Moment hierarchy for the spin-1 Heisenberg model on a modulated face-centred cubic lattice, J = (0.2, 0.5, 0.8, 1)

Spins 1 sit on an infinite face-centred cubic lattice with a periodic pattern of couplings. Its 3D cell has four sites (A1 to A4), and A4(1,1,0) is A4 shifted by (1,1,0) cells. Each cell's 24 bonds form four symmetry classes:
class 1, J₁ = 0.2: A1–A4, A1–A4(1,1,0), A2–A3, A2–A3(1,−1,0) (making chains)
class 2, J₂ = 0.5: A1–A2, A1–A2(−1,0,0), A1–A2(0,1,0), A1–A2(−1,1,0), A3–A4(0,0,−1), A3–A4(1,0,−1), A3–A4(0,1,−1), A3–A4(1,1,−1) (making sheets)
class 3, J₃ = 0.8: A1–A4(1,0,0), A1–A4(0,1,0), A2–A3(1,0,0), A2–A3(0,−1,0) (making chains)
class 4, J₄ = 1: A1–A1(1,0,0), A1–A1(0,1,0), A2–A2(1,0,0), A2–A2(0,1,0), A3–A3(1,0,0), A3–A3(0,1,0), A4–A4(1,0,0), A4–A4(0,1,0) (making sheets)
H = Σ J Sᵢ·Sⱼ counts each bond once, with ħ = 1. Bound the ground-state energy per site, e.

Bounds and proved ranges are rounded outwards (lower ends down, upper ends up), and a tiny safety margin can shift even round values. Gaps and percentages come from the printed numbers.

Let c₁, c₂, c₃, c₄ be the means of ⟨S·S⟩ over each class. Then e = 0.2 c₁ + c₂ + 0.8 c₃ + 2c₄. Adding angular momenta shows 4c₄ ≥ −5 on a four-arm star (A1, A1(1,0,0), A1(−1,0,0), A1(0,1,0), A1(0,−1,0)), 2c₃ + 4c₄ ≥ −7 on a six-arm star (A1, A1(1,0,0), A1(−1,0,0), A1(0,1,0), A1(0,−1,0), A4(1,0,0), A4(0,1,0)), 2c₁ + 2c₃ + 2c₄ ≥ −4 on a tetrahedron (A1, A4, A1(0,−1,0), A4(1,0,0)) and 4c₂ + 2c₄ ≥ −4 on a tetrahedron (A1, A2, A1(1,0,0), A2(0,1,0)). Multiplying by 0.025, 0.3, 0.1 and 0.25 and summing gives e ≥ −3.6250.

Any state bounds e from above. These repeat a unit along the given cell vectors, perhaps with commuting or disjoint gates on top, so that interval arithmetic can evaluate them on the infinite lattice.
optimized unit | repeated by | e ≤
eight unentangled spins | (1,1,0) (1,−1,0) (0,0,1) | −2.6 + 10⁻⁶
eight spins with 48 commuting gates exp(−iθSᶻSᶻ), one a bond, in local axes | (1,1,0) (1,−1,0) (0,0,1) | −2.8621
two 8-site clusters | (2,0,0) (1,0,−1) (0,2,0) | −2.7501
two 8-site clusters joined by four 3-site and two 2-site gates | (2,0,0) (1,1,−1) (0,2,0) | −2.8176

The matrix ⟨P†Q⟩ over any list of operators is positive semidefinite in every state. A ground state averaged over symmetries keeps its energy, so entries can be equated under translations and 16 point operations, and many vanish or coincide by spin symmetries and time reversal. Optimizing over the remaining entries, or moments, is a semidefinite program, whose dual certificate is verified in interval arithmetic. The list is centred on A1, with 1 included, and reach is the sum of an operator's sites' distances from the centre, in bonds. For example, with A1, A4, A2 as sites 0 to 2, the matrix's real part, summed over components, includes
P \ Q | S₀ | S₁ | S₂ | iS₀×S₁ | iS₀×S₂
S₀ | 2 | c₁ | c₂ | −c₁ | −c₂
S₁ | c₁ | 2 | ⟨S₁·S₂⟩ | c₁ | 0
S₂ | c₂ | ⟨S₁·S₂⟩ | 2 | 0 | c₂
iS₀×S₁ | −c₁ | c₁ | 0 | 4 − c₁ − ⟨(S₀·S₁)²⟩ | 2⟨S₁·S₂⟩ − Re⟨(S₀·S₁)(S₀·S₂)⟩
iS₀×S₂ | −c₂ | 0 | c₂ | 2⟨S₁·S₂⟩ − Re⟨(S₀·S₁)(S₀·S₂)⟩ | 4 − c₂ − ⟨(S₀·S₂)²⟩

rung | operators added (how many) | moments | e ≥ | relative gap to −2.8621 | uncertified c₁, c₂, c₃, c₄ | seconds
1 | Sᵢ to reach 1 (13) | 14 | −5.2001 | 82% | 2.00, 0.00, −2.00, −2.00 | <0.1
2 | Sᵢ to reach 3 (147) | 181 | −5.2001 | 82% | 2.00, 0.00, −2.00, −2.00 | 0.2
3 | Sᵢ·Sⱼ on bonds to reach 2 (36) | 299 | −5.2001 | 82% | 2.00, 0.00, −2.00, −2.00 | 0.3
4 | Sᵢ×Sⱼ on bonds to reach 3 (120) | 1225 | −3.0114 | 5.2% | 0.95, −0.03, −1.09, −1.15 | 3
5 | rank-2 SᵢSⱼ on bonds to reach 2 (36) | 1225 | −3.0114 | 5.2% | 0.95, −0.03, −1.09, −1.15 | 3
6 | Sᵢ×Sⱼ on bonds to reach 4 (216) | 2166 | −3.0111 | 5.2% | 0.95, −0.03, −1.09, −1.15 | 13
Rank 2 is the symmetric traceless part of the tensor product. The levels of a bond require −c₁ ≥ −1, but rungs 1, 2 and 3 have −2.00, −2.00 and −2.00. Rung 4 has −0.95.

Starting from rung 5's −3.0114, each group of operators is either dropped or extended by one shell, and the extensions' gains were used to choose rung 6:
operators | e ≥ if dropped | next reach (how many) | moments | e ≥ if extended
Sᵢ | −4.2620 | not run | – | –
Sᵢ·Sⱼ on bonds | −3.6821 | 3 (120) | 1613 | −3.0114
Sᵢ×Sⱼ on bonds | −5.2001 | 4 (216) | 2166 | −3.0111
rank-2 SᵢSⱼ on bonds | −3.0114 | 3 (120) | 1613 | −3.0114
Dropping Sᵢ×Sⱼ on bonds costs most, 2.1887 or 1466% of that rung's gap. Of the extensions that were run, that of Sᵢ×Sⱼ on bonds gains most, 0.0003 or 0.20% of that rung's gap.

Rung 6 raises the −3.6250 worked out above to −3.0111, with a separate certificate that isn't printed. So −3.0111 ≤ e ≤ −2.8621, which is 0.2621 to 0.4111 below the unentangled state's −2.6. Minimizing and maximizing a mean under rung 5 and e ≤ −2.8621 bounds it too.
symmetry-averaged mean | rung 6, uncertified | best trial state | proved range
c₁ | 0.945 | 0.959 | ≥ 0.604
c₂ | −0.033 | −0.019 | −0.164 to 0.065
c₃ | −1.093 | −1.049 | not run
c₄ | −1.146 | −1.098 | −1.207 to −0.957
S·S on A1–A3 (2 steps) | 0.024 | not run | −0.770 to 0.833 (valid, but the solve stopped short)
S·S on A1–A1(1,1,0) (2 steps) | 0.993 | not run | ≥ 0.519
S·S on A1–A2(0,0,1) (3 steps) | 0.002 | not run | −0.206 to 0.196
S·S on A1–A4(0,0,−1) (3 steps) | −0.026 | not run | not run

At other values of J₂, rung 5 and a state with commuting gates, its repeating unit and angles chosen afresh for each row, give these bounds, beside the rung's uncertified means:
J₂ | e ≥ | e ≤ | relative gap | c₁ | c₂ | c₃ | c₄ | S·S on A1–A3
−0.1 | −2.9961 | −2.8534 | 5.0% | 0.95 | 0.01 | −1.09 | −1.16 | −0.004
0.1 | −2.9961 | −2.8534 | 5.0% | 0.95 | −0.01 | −1.09 | −1.16 | 0.004
0.3 | −3.0011 | −2.8562 | 5.1% | 0.95 | −0.02 | −1.09 | −1.15 | 0.01
0.7 | −3.0277 | −2.8713 | 5.4% | 0.94 | −0.05 | −1.09 | −1.14 | 0.04
0.9 | −3.0510 | −2.8844 | 5.8% | 0.92 | −0.07 | −1.09 | −1.12 | 0.05
1.3 | −3.1272 | −2.9265 | 6.9% | 0.86 | −0.13 | −1.08 | −1.05 | 0.11